Anticommutation bounds for Ising bonds with mixed axes on a 10-site fragment of the triangular lattice

With Pauli matrices X, Y, Z on 10 sites, H is the sum of
3XᵢXⱼ on i–j = 2–3, 4–5, 6–7, 8–9
3ZᵢZⱼ on i–j = 1–3, 3–4, 4–6, 5–7, 7–8, 8–10
YᵢYⱼ on i–j = 1–2, 3–5, 5–6, 6–8, 9–10
Bound its lowest eigenvalue E₀.

Bounds, including those on the stars' eigenvalues, are rounded outwards (lower ones down, upper ones up). Percentages come from the printed bounds.

The 15 terms alone give E₀ ≥ −10×3 − 5×1 = −35. If strings P anticommute in pairs, (Σ cP)² = Σ c². Split H into such groups, and add up their minima:
  3X₂X₃ + 3Z₃Z₄ + Y₃Y₅ ≥ −√19
  3X₄X₅ + 3Z₅Z₇ + Y₅Y₆ ≥ −√19
  3X₆X₇ + 3Z₄Z₆ + Y₆Y₈ ≥ −√19
  3X₈X₉ + 3Z₈Z₁₀ + Y₉Y₁₀ ≥ −√19
  3Z₁Z₃ + Y₁Y₂ ≥ −√10
  3Z₇Z₈ ≥ −3
So E₀ ≥ −4×√19 − √10 − 3 ≥ −23.598.

Halving some terms between two groups does better:
  3X₂X₃ + 3Z₁Z₃ + Y₁Y₂ ≥ −√19
  3X₄X₅ + 3Z₃Z₄ + Y₃Y₅ ≥ −√19
  1.5X₆X₇ + 3Z₄Z₆ + 0.5Y₅Y₆ ≥ −√11.5
  1.5X₆X₇ + 3Z₅Z₇ + 0.5Y₅Y₆ ≥ −√11.5
  1.5X₈X₉ + 3Z₇Z₈ + Y₆Y₈ ≥ −3.5
  1.5X₈X₉ + 3Z₈Z₁₀ + Y₉Y₁₀ ≥ −3.5
So E₀ ≥ −2×√19 − 2×√11.5 − 2×3.5 ≥ −22.501.

Or split H into stars, each with half of each of one site's bonds. Their lowest eigenvalues are at least −1.582 for {1,2,9,10}, −3.392 for {3,8}, −3.355 for {4,7} and −2.346 for {5,6}, so E₀ ≥ −24.514.

From above, take a stabilizer state with Z₁Z₃ = Z₃Z₄ = Z₄Z₆ = Z₅Z₇ = Z₇Z₈ = Z₈Z₁₀ = −1. The other 9 terms average 0, as each anticommutes with one of these (X₂X₃ with Z₁Z₃, X₄X₅ with Z₃Z₄, X₆X₇ with Z₄Z₆, X₈X₉ with Z₇Z₈, Y₁Y₂ with Z₁Z₃, Y₃Y₅ with Z₁Z₃, Y₅Y₆ with Z₄Z₆, Y₆Y₈ with Z₄Z₆, …). So E₀ ≤ −6×3 = −18.

Diagonalization certifies −20.98019 ≤ E₀ ≤ −20.98018. Relative to that upper bound, the groups are 7.2% off, the stars 17% and the stabilizer state 14%. A moment bound minimizes ⟨H⟩ requiring only ⟨O†O⟩ ≥ 0, for O in the span of 1 and:
  the 30 single Paulis (18 moments after symmetry): no gain over −35
  the 15 terms, knowing only which anticommute (Lovász): E₀ ≥ −22.214, 5.9% off
  the terms, with their true products (50 moments): E₀ ≥ −22.214, 5.9% off
  + all strings on a site or bond (188 moments): E₀ ≥ −21.576, 2.8% off
  + products of touching terms (305 moments, 0.1 s): E₀ ≥ −21.024, 0.21% off
  + products of any two terms (553 moments, 0.5 s): E₀ ≥ −20.98059, 0.0020% off

Uncertified means of each type of term:
term | Lovász | last relaxation | a ground state
XX | −0.540 | −0.414 | −0.414
ZZ | −0.810 | −0.839 | −0.839
YY | −0.229 | −0.184 | −0.184